Three-index conditions on a few orbitals: quartet NiP, (13e, 9o)

The bond length is set to 2.04 Å. H is the Coulomb Hamiltonian of 13 electrons in the 9 natural orbitals of a ⁴A₁ CASSCF/cc-pVDZ solution, with 15 inner orbitals (9 a₁, 3 b₁, 3 b₂) kept full. This finite model is defined by its integrals in double precision, and its lower bounds say nothing about the continuum.

Orbitals (C2v labels; main atomic weights):
1 (a₁): Ni 3dδ
2 (a₁): σ; P 3p 64%, Ni 4s 34%
3 (b₁), 4 (b₂): Ni 3dπ
5 (a₁): σ on Ni; Ni 3d 85%, P 3p 8%
6 (b₁), 7 (b₂): P 3pπ
8 (a₂): Ni 3dδ
9 (a₁): σ*; Ni 4s 55%, P 3p 24%

The determinant Φ with occupations |222221110⟩ and unpaired spins up lies at −1847.4901 hartree. E is H's lowest quartet eigenvalue, in millihartree (mEh) from there, and −E will be called the correlation energy. On which orbitals must T1 and T2′ be imposed to mend the DQG lower bound?

Energy bounds are rounded outwards (lower ones down, upper ones up). The gaps and percentages that follow come from the printed numbers.

⟨H⟩ is linear in the one- and two-electron density matrices (the moments), so its minimum under conditions that every state obeys is a lower bound, here certified in interval arithmetic. The minimizing moments are called the optimum. With annihilators a, occupations n = a†a and their total N, ⟨B†B⟩ ≥ 0 for any linear combination B of monomials aa (D), a†a† (Q) or a†a (G). For aaa (T1) or a†aa (T2), the three-electron terms cancel in ⟨B†B + BB†⟩ ≥ 0. T2′ is ⟨B†B + CC†⟩ ≥ 0, where C is of type a†aa and B adds single annihilators to it. With S_z = S = 3/2, the sum rules are ⟨X(N↑ − 8)⟩ = ⟨X(N↓ − 5)⟩ = ⟨XS₊⟩ = 0 for X = 1 or a†a.

Full CI (240 ⁴A₁ functions) gives a state Ψ with the leading weights |222221110⟩ 0.859, |221212111⟩ 0.026, |222111211⟩ 0.026, |222201112⟩ 0.018, |222211111⟩ 0.013, |221122210⟩ 0.0098 and occupations 1.996, 1.970, 1.941, 1.941, 1.868, 1.058, 1.058, 1.015, 0.153. Another quartet lies only about 4.7 mEh higher, so an optimum may resemble a mixture of states more than Ψ. Ψ proves E ≤ −81.495 and is numerically exact, so a lower bound's gap to that is its own slack. DQG gives E ≥ −94.38 in 2.4 s, a gap of 12.885 mEh, or 16% of the correlation energy.

Restricted to k orbitals, T1 and T2′ are matrices with one row for each operator, or C(2k,3) + 2k C(2k,2) + 2k rows. The DQG optimum, with (uncertified) occupations 1.956, 1.916, 1.916, 1.916, 1.861, 1.079, 1.079, 1.115, 0.161, violates them by over 10⁻⁵ on 4 of the 36 pairs, 32 of the 84 triples and 83 of the 126 quadruples of orbitals. An eigenvalue is the least value of a condition's mean square over B with coefficients of norm 1. Each line below adds the conditions on one of the most violated sets to DQG, or on all sets of a size at once, as separate matrices.
orbitals | rows | lowest eigenvalue | E ≥ | DQG gap closed
{2,8} | 32 | −0.0049 | −94.37 | 0.1%
{5,9} | 32 | −0.0011 | −94.38 | 0%
{2,5,9} | 116 | −0.015 | −92.68 | 13%
{2,3,9} | 116 | −0.012 | −94.29 | 0.7%
{2,4,9} | 116 | −0.012 | −94.28 | 0.8%
{2,5,8,9} | 288 | −0.021 | −92.38 | 16%
{2,3,5,9} | 288 | −0.018 | −92.26 | 16%
{2,4,5,9} | 288 | −0.018 | −92.26 | 16%
{2,5,6,9} | 288 | −0.018 | −92.38 | 16%
all pairs | 1152 | – | −94.36 | 0.2%

Now grow the best of those quadruples, 2 [σ], 3 [Ni 3dπ], 5 [σ on Ni] and 9 [σ*], by adding each time the orbital that exposes the lowest eigenvalue. The DQG optimum violates T1 on the set. For B = a₉↓a₅↓a₂↑ (braces are anticommutators), {B†, B} = n₂↑n₅↓n₉↓ + (1−n₂↑)(1−n₅↓)(1−n₉↓) = 1 − n₂↑ − n₅↓ − n₉↓ + n₂↑n₅↓ + n₂↑n₉↓ + n₅↓n₉↓ has the mean 0.003 in Ψ, but −0.011 in that optimum.
The DQG optimum violates T2′ on the set. For B = a†₃↓a₉↑a₂↓, {B†, B} = n₂↓(1−n₃↓)n₉↑ + (1−n₂↓)n₃↓(1−n₉↑) = n₃↓ − n₂↓n₃↓ + n₂↓n₉↑ − n₃↓n₉↑ has the mean 0.023 in Ψ, but −0.012 in that optimum. With 288 rows on {2,3,5,9} (2.3 s), E ≥ −92.26: 16% of the DQG gap is closed.

Adding orbital 1, 4, 6, 7 or 8 would expose an eigenvalue of −0.0046, −0.014, −0.020, −0.0088 or −0.010, so 6 [P 3pπ] is next. The previous optimum violates T1 on the enlarged set. Take B₁ = a₅↓a₃↓a₂↓ and B₂ = a₉↓a₆↓a₂↓.
rounded mean of | Ψ | optimum
{B₁†, B₁} = n₂↓n₃↓n₅↓ + (1−n₂↓)(1−n₃↓)(1−n₅↓) = 1 − n₂↓ − n₃↓ − n₅↓ + n₂↓n₃↓ + n₂↓n₅↓ + n₃↓n₅↓ | 0.876 | 0.871
{B₂†, B₂} = n₂↓n₆↓n₉↓ + (1−n₂↓)(1−n₆↓)(1−n₉↓) | 0.022 | 0.000
{B₁†, B₂} = [n₂↓ + (1−n₂↓)]a†₃↓a†₅↓a₉↓a₆↓ = a†₃↓a†₅↓a₉↓a₆↓ | −0.104 | −0.115
In the last column B₂ has a mean square of about zero, which by Cauchy–Schwarz leaves no room for such a cross term. For B = B₁ + 5B₂, ⟨B†B + BB†⟩ = 0.871 + 25×0.000 − 10×0.115 = −0.279, against 0.386 in Ψ.
The previous optimum violates T2′ on the enlarged set. Take B₁ = a†₆↓a₅↓a₂↓ and B₂ = a†₃↓a₉↓a₂↓.
rounded mean of | Ψ | optimum
{B₁†, B₁} = n₂↓n₅↓(1−n₆↓) + (1−n₂↓)(1−n₅↓)n₆↓ = n₆↓ + n₂↓n₅↓ − n₂↓n₆↓ − n₅↓n₆↓ | 0.877 | 0.883
{B₂†, B₂} = n₂↓(1−n₃↓)n₉↓ + (1−n₂↓)n₃↓(1−n₉↓) | 0.022 | 0.008
{B₁†, B₂} = −[n₂↓ + (1−n₂↓)]a†₃↓a†₅↓a₉↓a₆↓ = −a†₃↓a†₅↓a₉↓a₆↓ | 0.104 | 0.115
In the last column the cross term's size exceeds the Cauchy–Schwarz limit √(0.883×0.008) = 0.084. For B = B₁ − 6B₂, ⟨B†B + BB†⟩ = 0.883 + 36×0.008 − 12×0.115 = −0.209, against 0.421 in Ψ. With 580 rows on {2,3,5,6,9} (3.1 s), E ≥ −91.48: 23% of the DQG gap is closed.

Adding orbital 1, 4, 7 or 8 would expose an eigenvalue of −0.0075, −0.0092, −0.0080 or −0.0094, so 8 [Ni 3dδ] is next. The previous optimum violates T1 on the enlarged set. Take B₁ = a₈↑a₅↓a₂↓, B₂ = a₈↓a₅↑a₂↓ and B₃ = a₉↑a₈↓a₂↓.
rounded mean of | Ψ | optimum
{B₁†, B₁} = n₂↓n₅↓n₈↑ + (1−n₂↓)(1−n₅↓)(1−n₈↑) = 1 − n₂↓ − n₅↓ − n₈↑ + n₂↓n₅↓ + n₂↓n₈↑ + n₅↓n₈↑ | 0.9055 | 0.8824
{B₂†, B₂} = n₂↓n₅↑n₈↓ + (1−n₂↓)(1−n₅↑)(1−n₈↓) | 0.0211 | 0.0598
{B₃†, B₃} = n₂↓n₈↓n₉↑ + (1−n₂↓)(1−n₈↓)(1−n₉↑) | 0.0127 | 0.0104
{B₁†, B₂} = [n₂↓ + (1−n₂↓)]a†₅↓a†₈↑a₈↓a₅↑ = a†₅↓a†₈↑a₈↓a₅↑ | 0.0055 | 0.0004
{B₁†, B₃} = [n₂↓ + (1−n₂↓)]a†₅↓a†₈↑a₉↑a₈↓ = a†₅↓a†₈↑a₉↑a₈↓ | 0.0805 | 0.0807
{B₂†, B₃} = −[n₂↓n₈↓ − (1−n₂↓)(1−n₈↓)]a†₅↑a₉↑ = (1 − n₂↓ − n₈↓)a†₅↑a₉↑ | 0.0035 | 0.0174
For B = B₁ + 3B₂ − 9B₃, the last column gives ⟨B†B + BB†⟩ = 0.8824 + 9×0.0598 + 81×0.0104 + 6×0.0004 − 18×0.0807 − 54×0.0174 = −0.1268, against 0.5191 in Ψ.
The previous optimum violates T2′ on the enlarged set. For B = a†₂↑a₈↓a₂↓, {B†, B} = (1−n₂↑)n₂↓n₈↓ + n₂↑(1−n₂↓)(1−n₈↓) = n₂↑ − n₂↑n₂↓ − n₂↑n₈↓ + n₂↓n₈↓ has the mean 0.004 in Ψ, but −0.006 in that optimum. With 1,024 rows on {2,3,5,6,8,9} (4.0 s), E ≥ −91.17: 25% of the DQG gap is closed.

Adding orbital 1, 4 or 7 would expose an eigenvalue of −0.0083, −0.011 or −0.011, so 4 [Ni 3dπ] is next. With 1,652 rows on {2,3,4,5,6,8,9} (7.1 s), E ≥ −90.37: 31% of the DQG gap is closed.

Adding orbital 1 or 7 would expose an eigenvalue of −0.011 or −0.045, so 7 [P 3pπ] is next. With 2,496 rows on {2,3,4,5,6,7,8,9} (17 s), E ≥ −84.06: 80% of the DQG gap is closed.

Orbital 1 [Ni 3dδ] comes last. With 3,588 rows on {1,2,3,4,5,6,7,8,9} (40 s), E ≥ −82.012: 96% of the DQG gap is closed, and 0.517 mEh (0.63% of the correlation energy) is left.

So 8 of the 9 orbitals, with 70% of the rows, bring 83% of what all 9 gain.